Two-electron density-matrix bounds for H₂NO⁻ with N–H at 1.6 Å, (12e, 9o)

The model geometry is Cs, with these bond lengths in Å: N–O 1.37; each N–H 1.07. Angles: H1–N–H2 96°, H1–N–O 110°. From there N–H1 and N–H2 are set to 1.6 Å, the pieces moving rigidly. H is the Coulomb Hamiltonian of 12 electrons in the 9 natural orbitals of a ¹A′ CASSCF/def2-SVP solution, with 3 inner orbitals (3 a′) kept full. This finite model is defined by its integrals in double precision, and its lower bounds say nothing about the continuum.

Orbitals (Cs labels; main atomic weights):
1 (a′): on N; N 2s 74%, N 2p 10%
2 (a″): π(N–O); O 2p 74%, N 2p 25%
3 (a′): π(N–O); O 2p 63%, N 2p 31%
4 (a′): σ(N–O); O 2p 54%, N 2p 43%
5 (a″): σ(N–H); H 1s 57%, N 2p 27%
6 (a′): mixed; H 1s 51%, N 2p 25%
7 (a′): mixed; N 2p 43%, H 1s 36%
8 (a″): mixed; N 2p 47%, H 1s 40%
9 (a′): σ*(N–O); N 2p 42%, O 2p 38%

The determinant Φ with occupations |222222000⟩ lies at −130.0568 hartree. E is H's lowest singlet eigenvalue, in millihartree (mEh) from there, and −E will be called the correlation energy. How closely does each positivity condition bound E, and what does it forbid?

Energy bounds are rounded outwards (lower ones down, upper ones up). The gaps and percentages that follow come from the printed numbers, and are rounded down where marked ≥.

⟨H⟩ is linear in the one- and two-electron density matrices (the moments), so its minimum under conditions that every state obeys is a lower bound, here certified in interval arithmetic. The minimizing moments are called the optimum. With annihilators a, occupations n = a†a and their total N, ⟨B†B⟩ ≥ 0 for any linear combination B of monomials aa (D), a†a† (Q) or a†a (G). For aaa (T1) or a†aa (T2), the three-electron terms cancel in ⟨B†B + BB†⟩ ≥ 0. The moments are spin-invariant, and obey the sum rules ⟨X(N − 12)⟩ = ⟨XS_z⟩ = 0 for X = 1 or a†a. So the 12 electrons form 21 singlet and 45 triplet pairs, and the 6 holes 6 and 9. The 918 distinct moments fill blocks of these sizes.
operators | A′ | A″
D, Q, spin 0 | 27 | 18
D, Q, spin 1 | 18 | 18
G, spin 0 | 45 | 36
G, spin 1 | 45 | 36
T1, spin 1/2 | 124 | 116
T1, spin 3/2 | 38 | 46
T2, spin 1/2 | 378 | 351
T2, spin 3/2 | 162 | 162

H couples Φ by V = 159 mEh to a function with occupations |222211110⟩ that lies Δ = 639 above it, so those two alone reach about Δ/2 − √(V² + Δ²/4) = −37. Full CI (1,292 ¹A′ functions) gives a state Ψ with the leading weights |222222000⟩ 0.816, |222211110⟩ 0.056, |222220200⟩ 0.023, |222202020⟩ 0.019, |222220020⟩ 0.011, |221122101⟩ 0.010 and occupations 1.994, 1.968, 1.962, 1.950, 1.875, 1.858, 0.174, 0.165, 0.053. Ψ proves E ≤ −191.65 and is numerically exact, so a lower bound's gap to that is its own slack. Among cheaper upper bounds, CISD (102 functions) gives −164, CISDT (394 functions) gives −176.5 and CISDTQ (879 functions) gives −190.24.

In the ladder, Pauli caps each spin orbital at one electron. An eigenvalue is the least value of a condition's mean square over B with coefficients of norm 1, and the last column has those below −10⁻⁵ of the next two conditions, at each optimum.
conditions | E ≥ | gap | gap over −E | seconds | eigenvalues
D | −12288 | 12096.35 | 6312% | 0.3 | Q −4.9, G −30
D+Pauli | −9391 | 9199.35 | 4800% | 0.3 | Q −1.0, G −10
DQ | −988 | 796.35 | 416% | 0.4 | G −1.5, T1 −0.39
DG | −276.3 | 84.65 | 44% | 0.5 | Q −0.18, T1 −0.15
DQG | −211.23 | 19.58 | 10% | 0.6 | T1 −0.011, T2 −0.019
DQG+T1 | −208.30 | 16.65 | 8.7% | 1.3 | T2 −0.0095
DQG+T2 | −193.94 | 2.29 | 1.2% | 11 | –
DQG+T1+T2 | −193.94 | 2.29 | 1.2% | 12 | –

D alone lets orbital 1 [on N] hold 4.74 electrons, and Pauli closes 24% of the D gap.

The D+Pauli optimum violates Q, for example on orbitals 2, 3 [π(N–O)]. For B = a†₂↑a†₃↓, B†B = (1−n₂↑)(1−n₃↓) = 1 − n₂↑ − n₃↓ + n₂↑n₃↓ has the mean 0.003 in Ψ, but −0.977 in that optimum. In all, Q closes 91% of the D+Pauli gap. Imposing this inequality alone gives E ≥ −9345, or 0.5% of the gain from Q. All of Q on these 2 orbitals gives E ≥ −9306, or 1.0% of that gain.

The DQ optimum violates G, for example on orbitals 5 [σ(N–H)], 8 [mixed] and 9 [σ*(N–O)]. Take B₁ = a†₅↑a₉↑ and B₂ = a†₈↑a₉↑.
rounded mean of | Ψ | DQ
B₁†B₁ = (1−n₅↑)n₉↑ = n₉↑ − n₅↑n₉↑ | 0.002 | 0.057
B₂†B₂ = (1−n₈↑)n₉↑ = n₉↑ − n₈↑n₉↑ | 0.022 | −0.030
B₁†B₂ = −n₉↑a†₈↑a₅↑ | 0.001 | −0.129
The last column's −0.030 for B₂ is already impossible, and the cross term makes it worse. For B = B₁ + B₂, ⟨B†B⟩ = 0.057 − 0.030 − 2×0.129 = −0.231, against 0.026 in Ψ. In all, G closes 98% of the DQ gap. Imposing this 2×2 block alone gives E ≥ −979, or 1.2% of the gain from G. All of G on these 3 orbitals gives E ≥ −972, or 2.1% of that gain.

The DG optimum violates Q, for example on orbitals 3 [π(N–O)] and 6, 7 [mixed]. Take B₁ = a†₇↑a†₇↓, B₂ = a†₆↑a†₆↓ and B₃ = a†₃↑a†₃↓.
rounded mean of | Ψ | DG
B₁†B₁ = (1−n₇↑)(1−n₇↓) = 1 − n₇↑ − n₇↓ + n₇↑n₇↓ | 0.872 | 0.800
B₂†B₂ = (1−n₆↑)(1−n₆↓) = 1 − n₆↑ − n₆↓ + n₆↑n₆↓ | 0.039 | 0.061
B₃†B₃ = (1−n₃↑)(1−n₃↓) = 1 − n₃↑ − n₃↓ + n₃↑n₃↓ | 0.006 | 0.020
B₁†B₂ = a₇↓a₇↑a†₆↑a†₆↓ = a†₆↑a†₆↓a₇↓a₇↑ | −0.150 | −0.172
B₁†B₃ = a₇↓a₇↑a†₃↑a†₃↓ = a†₃↑a†₃↓a₇↓a₇↑ | −0.061 | −0.154
B₂†B₃ = a₆↓a₆↑a†₃↑a†₃↓ = a†₃↑a†₃↓a₆↓a₆↑ | 0.010 | −0.038
For B = B₁ + 2B₂ + 2B₃, the last column gives ⟨B†B⟩ = 0.800 + 4×0.061 + 4×0.020 − 4×0.172 − 4×0.154 − 8×0.038 = −0.484, against 0.288 in Ψ. In all, Q closes 77% of the DG gap. Imposing this 3×3 block alone gives E ≥ −275.2, or 1.7% of the gain from Q. All of Q on these 3 orbitals gives E ≥ −272.3, or 6.1% of that gain.

The DQG optimum violates T1, for example on orbitals 3 [π(N–O)], 4 [σ(N–O)] and 9 [σ*(N–O)]. For B = a₉↑a₄↑a₃↑ (braces are anticommutators), {B†, B} = n₃↑n₄↑n₉↑ + (1−n₃↑)(1−n₄↑)(1−n₉↑) = 1 − n₃↑ − n₄↑ − n₉↑ + n₃↑n₄↑ + n₃↑n₉↑ + n₄↑n₉↑ has the mean 0.0019 in Ψ, but −0.0017 in that optimum. In all, T1 closes 15% of the DQG gap. Imposing this inequality alone gives E ≥ −211.12, or 3.8% of the gain from T1. All of T1 on these 3 orbitals gives E ≥ −211.11, or 4.1% of that gain.

The DQG optimum violates T2, for example on orbitals 5 [σ(N–H)] and 6, 8 [mixed]. Take B₁ = a†₅↓a₈↑a₆↑ and B₂ = a†₆↓a₈↑a₅↑.
rounded mean of | Ψ | DQG
{B₁†, B₁} = (1−n₅↓)n₆↑n₈↑ + n₅↓(1−n₆↑)(1−n₈↑) = n₅↓ − n₅↓n₆↑ − n₅↓n₈↑ + n₆↑n₈↑ | 0.047 | 0.058
{B₂†, B₂} = n₅↑(1−n₆↓)n₈↑ + (1−n₅↑)n₆↓(1−n₈↑) | 0.020 | 0.011
{B₁†, B₂} = −[n₈↑ + (1−n₈↑)]a†₆↑a†₆↓a₅↓a₅↑ = −a†₆↑a†₆↓a₅↓a₅↑ | −0.028 | −0.031
In the last column the cross term's size exceeds the Cauchy–Schwarz limit √(0.058×0.011) = 0.025. For B = B₁ + 2B₂, ⟨B†B + BB†⟩ = 0.058 + 4×0.011 − 4×0.031 = −0.022, against 0.015 in Ψ. In all, T2 closes 88% of the DQG gap. Imposing this 2×2 block alone gives E ≥ −211.19, or 0.2% of the gain from T2. All of T2 on these 3 orbitals gives E ≥ −211.19, or 0.2% of that gain.

The DQG+T1 optimum violates T2, for example on orbitals 3 [π(N–O)], 4 [σ(N–O)] and 9 [σ*(N–O)]. Take B₁ = a†₄↓a₄↑a₃↑ and B₂ = a†₉↓a₉↑a₄↑.
rounded mean of | Ψ | DQG+T1
{B₁†, B₁} = n₃↑n₄↑(1−n₄↓) + (1−n₃↑)(1−n₄↑)n₄↓ = n₄↓ + n₃↑n₄↑ − n₃↑n₄↓ − n₄↑n₄↓ | 0.0116 | 0.0099
{B₂†, B₂} = n₄↑n₉↑(1−n₉↓) + (1−n₄↑)(1−n₉↑)n₉↓ | 0.0029 | 0.0009
{B₁†, B₂} = −[n₄↑ + (1−n₄↑)]a†₃↑a†₉↓a₉↑a₄↓ = −a†₃↑a†₉↓a₉↑a₄↓ | −0.0036 | −0.0042
In the last column the cross term's size exceeds the Cauchy–Schwarz limit √(0.0099×0.0009) = 0.0030. For B = B₁ + 2B₂, ⟨B†B + BB†⟩ = 0.0099 + 4×0.0009 − 4×0.0042 = −0.0033, against 0.0088 in Ψ. In all, T2 closes 86% of the DQG+T1 gap. Imposing this 2×2 block alone gives E ≥ −208.25, or 0.3% of the gain from T2. All of T2 on these 3 orbitals gives E ≥ −208.14, or 1.1% of that gain.

The optima's moments, here and above, are uncertified. In this selection, n with no arrow counts both spins, and S is an orbital's spin.
rounded mean of | Ψ | DQG+T1+T2 | DQG+T1 | DQG | DQ
n₁ | 1.994 | 1.993 | 1.987 | 1.987 | 1.867
n₂ | 1.968 | 1.966 | 1.960 | 1.959 | 1.448
n₃ | 1.962 | 1.960 | 1.954 | 1.952 | 1.482
n₄ | 1.950 | 1.948 | 1.943 | 1.941 | 1.615
n₅ | 1.875 | 1.872 | 1.858 | 1.858 | 1.849
n₆ | 1.858 | 1.855 | 1.838 | 1.837 | 1.798
n₇ | 0.174 | 0.180 | 0.205 | 0.210 | 0.728
n₈ | 0.165 | 0.171 | 0.190 | 0.192 | 0.699
n₉ | 0.053 | 0.056 | 0.064 | 0.064 | 0.514
a†₇↑a†₇↓a₆↓a₆↑ | −0.150 | −0.152 | −0.168 | −0.172 | −0.019
a†₈↑a†₈↓a₅↓a₅↑ | −0.139 | −0.142 | −0.162 | −0.165 | −0.059
a†₈↑a†₈↓a₆↓a₆↑ | −0.101 | −0.098 | −0.090 | −0.090 | −0.021
S₇·S₈ | −0.042 | −0.043 | −0.047 | −0.038 | 0.031
S₅·S₆ | −0.042 | −0.042 | −0.047 | −0.045 | 0.004

So −193.94 ≤ E ≤ −191.65. CISD provably holds at least 164/211.23 ≥ 77.6% of the correlation energy by DQG, and 164/193.94 ≥ 84.5% by DQG+T1+T2.